Free energy of the Blume–Capel model on the edge-decorated triangular lattice

The infinite edge-decorated triangular lattice has sites A, B, C and D in each cell (x,y). The bonds are A–B, A–B(−1,0), B–C, B–C(1,−1), B–D, B–D(0,−1) and their translates, where a bare letter means cell 0. Each site has a spin σ = +1, 0 or −1. The Boltzmann weight has a factor 3^(σᵢσⱼ) for each bond and (1/5)^(σᵢ²) for each site. Z sums these weights on a box of N sites with free boundaries. Bound p = lim (ln Z)/N, which is −βf per site.

Bounds are rounded outwards (lower ones down, upper ones up), and the gaps between them come from the printed numbers.

Give the states +, 0, − independent probabilities (15/26, 16/39, 1/78) on A, C and D; (17/19, 2/19, 0) on B. By Gibbs–Bogoliubov, p is at least any state's entropy plus its mean log weight, here 0.6382 + 0.7571 ln 3 + 0.6660 ln(1/5), so p ≥ 0.3980.

Order the sites by y, then x, then letter, and write the weight as a product of one factor W per site, which depends on that site and on a few earlier ones, its shield. Summing over the last site turns its W into a number R(shield), and so on backwards, so each site multiplies Z by between min R and max R. Moving a positive factor from some sites in one W to their translates in another leaves p unchanged, and can make R more even. Each site is numbered 0, and its shield 1, 2, … is the first k of its list, but always includes those before the semicolon, with which it interacts.
A: B(−1,0); C(1,−1), D(0,−1), D(−1,0), C(2,−1), D(1,−1), C(3,−1)
B: A, C(1,−1), D(0,−1); D(−1,0), C(2,−1), D(1,−1), C(3,−1)
C: B; D(−1,0), C(−1,0), D(−2,0), C(2,−1), D(1,−1), C(−2,0)
D: B; C, D(−1,0), C(2,−1), D(1,−1), C(3,−1), D(2,−1)
Shield states are listed up to reversing all spins.

With nothing moved, only the sites that interact with site 0 matter.
A: W = 3^(σ₀σ₁) · (1/5)^(σ₀²), so R(+) = 3/5 + 1 + 1/15 = 5/3, R(0) = 2×1/5 + 1 = 7/5.
B: W = 3^(σ₀σ₁ + σ₀σ₂ + σ₀σ₃) · (1/5)^(σ₀²), so R(+++) = 27/5 + 1 + 1/135 = 173/27, R(++0) = R(+0+) = R(0++) = 9/5 + 1 + 1/45 = 127/45, R(+0−) = R(+−0) = R(0+−) = R(000) = 2×1/5 + 1 = 7/5, and otherwise R = 5/3.
C: W = 3^(σ₀σ₁) · (1/5)^(σ₀²), so R(+) = 3/5 + 1 + 1/15 = 5/3, R(0) = 2×1/5 + 1 = 7/5.
D: W = 3^(σ₀σ₁) · (1/5)^(σ₀²), so R(+) = 3/5 + 1 + 1/15 = 5/3, R(0) = 2×1/5 + 1 = 7/5.
Hence 7/5 × 7/5 × 7/5 × 7/5 ≤ e^(4p) ≤ 5/3 × 173/27 × 5/3 × 5/3, and 0.336 ≤ p ≤ 0.848.

At k = 1, move factors from 1 of B to 0 of A; 2 of B to 0 of C; 3 of B to 0 of D; 1 of C to 0 of B and 1 of D to 0 of B.
A: W = 3^(σ₀σ₁) · (1/5)^(σ₀²) · (4/3)^(σ₀²), so R(+) = 4/5 + 1 + 4/45 = 17/9, R(0) = 2×4/15 + 1 = 23/15.
B: W = 3^(σ₀σ₁ + σ₀σ₂ + σ₀σ₃) · (1/5)^(σ₀²) · (3/4)^(σ₁² + σ₂² + σ₃²) · (5/4)^(2σ₀²), so R(+++) = 3645/1024 + 27/64 + 5/1024 = 2041/512, R(++0) = R(+0+) = R(0++) = 405/256 + 9/16 + 5/256 = 277/128, R(++−) = R(+−+) = R(+−−) = 405/1024 + 27/64 + 45/1024 = 441/512, R(+00) = R(0+0) = R(00+) = 45/64 + 3/4 + 5/64 = 49/32, R(+0−) = R(+−0) = R(0+−) = 2×45/256 + 9/16 = 117/128, R(000) = 2×5/16 + 1 = 13/8.
C: W = 3^(σ₀σ₁) · (1/5)^(σ₀²) · (4/3)^(σ₀²) · (4/5)^(σ₁²), so R(+) = 16/25 + 4/5 + 16/225 = 68/45, R(0) = 2×4/15 + 1 = 23/15.
D: W = 3^(σ₀σ₁) · (1/5)^(σ₀²) · (4/3)^(σ₀²) · (4/5)^(σ₁²), so R(+) = 16/25 + 4/5 + 16/225 = 68/45, R(0) = 2×4/15 + 1 = 23/15.
Hence 23/15 × 441/512 × 68/45 × 68/45 ≤ e^(4p) ≤ 17/9 × 2041/512 × 23/15 × 23/15, and 0.275 ≤ p ≤ 0.719.

At k = 3, move factors from 1 of B to 0 of A; 2 of B to 0 of C; 3 of B to 0 of D; 1 of D to 0 of B; 1,2 of B to 0,2 of A; 1,3 of B to 0,3 of A and 2,3 of B to 0,2 of C.
A: W = 3^(σ₀σ₁) · (1/5)^(σ₀²) · (6/5)^(σ₀²) · (7/5)^(σ₀σ₂ + σ₀σ₃), so R(+++) = 1.411 + 1 + 0.041 = 2.452, R(++0) = R(+0+) = 2.065, R(++−) = R(+00) = R(+−+) = 1.800, R(+0−) = R(+−0) = 1.626, R(+−−) = 1.524, R(0++) = 1.593, R(0+0) = R(00+) = 1.507, R(0+−) = R(000) = 2×0.240 + 1 = 1.480.
B: W = 3^(σ₀σ₁ + σ₀σ₂ + σ₀σ₃) · (1/5)^(σ₀²) · (5/6)^(σ₁² + σ₂² + σ₃²) · (5/4)^(σ₀²) · (5/7)^(σ₁σ₂ + σ₁σ₃ + σ₂σ₃), so R(+++) = 1.42356 + 0.21090 + 0.00195 ≈ 1.636, R(++0) = R(+0+) = R(0++) = 1.116 + 0.496 + 0.014 = 1.626, R(++−) = R(+−+) = R(+−−) = 0.6076 + 0.8102 + 0.0675 ≈ 1.485, R(+00) = R(0+0) = R(00+) = 0.6250 + 0.8333 + 0.0694 ≈ 1.528, R(+0−) = R(+−0) = R(0+−) = 2×0.243 + 0.972 = 1.458, R(000) = 2×0.250 + 1 = 1.500.
C: W = 3^(σ₀σ₁) · (1/5)^(σ₀²) · (6/5)^(σ₀²) · (7/5)^(σ₀σ₂), so R(+++) = R(++0) = R(++−) = 126/125 + 1 + 2/35 = 1807/875, R(+0+) = R(+00) = R(+0−) = 18/25 + 1 + 2/25 = 9/5, R(+−+) = R(+−0) = R(+−−) = 18/35 + 1 + 14/125 = 1423/875, R(0++) = R(0+0) = R(0+−) = 42/125 + 1 + 6/35 = 1319/875, R(00+) = R(000) = 2×6/25 + 1 = 37/25.
D: W = 3^(σ₀σ₁) · (1/5)^(σ₀²) · (6/5)^(σ₀²) · (4/5)^(σ₁²), so R(0++) = R(0+0) = R(0+−) = R(00+) = R(000) = 2×6/25 + 1 = 37/25, and otherwise R = 36/25.
Hence, rounding outwards, 1.480 × 1.458 × 37/25 × 36/25 ≤ e^(4p) ≤ 2.453 × 1.637 × 1807/875 × 37/25, and 0.381 ≤ p ≤ 0.627.

Next, arbitrary moved factors are optimized for each side separately, the lower one by a local search. The upper bound is then the Markov entropy decomposition, which replaces the entropy per site by that of a site given its shield. Gaps are relative to Δ = p − 0.0257, the gain over uniformly random states, which is 0.436 at the midpoint of the best bounds.
k | shield states | p ≥ | p ≤ | gap/Δ | time
1 | 20 | 0.421 | 0.577 | 36% | 0.1 s
2 | 29 | 0.424 | 0.532 | 25% | 0.2 s
3 | 56 | 0.435 | 0.509 | 17% | 0.3 s
4 | 164 | 0.436 | 0.497 | 14% | 0.4 s
5 | 488 | 0.436 | 0.487 | 12% | 0.9 s
6 | 1,460 | 0.449 | 0.475 | 6.0% | 7 s
7 | 4,376 | 0.449 | 0.474 | 5.7% | 14 s

The Bethe approximation, 0.4570, is not excluded by the bounds. At k = 5, the upper bound is 0.848 with nothing moved, 0.577 with one-site factors, 0.495 with pairs, 0.488 with triples and 0.487 with four-site factors, as with all factors.

The local distribution that attains the k = 7 upper bound has, uncertified, ⟨σᵢσⱼ⟩ = 0.310 and ⟨σᵢ²⟩ = 0.520, against 0.505 and 0.666 in the product state. With the weight (1/5)^(σᵢ²) changed to w^(σᵢ²), w = 2/15 gives p ≤ 0.303 and w = 3/10 gives p ≤ 0.725. As p is convex in ln w, with slope ⟨σᵢ²⟩, chords to p ≥ 0.449 prove 0.36 ≤ ⟨σᵢ²⟩ ≤ 0.69, averaged over sites.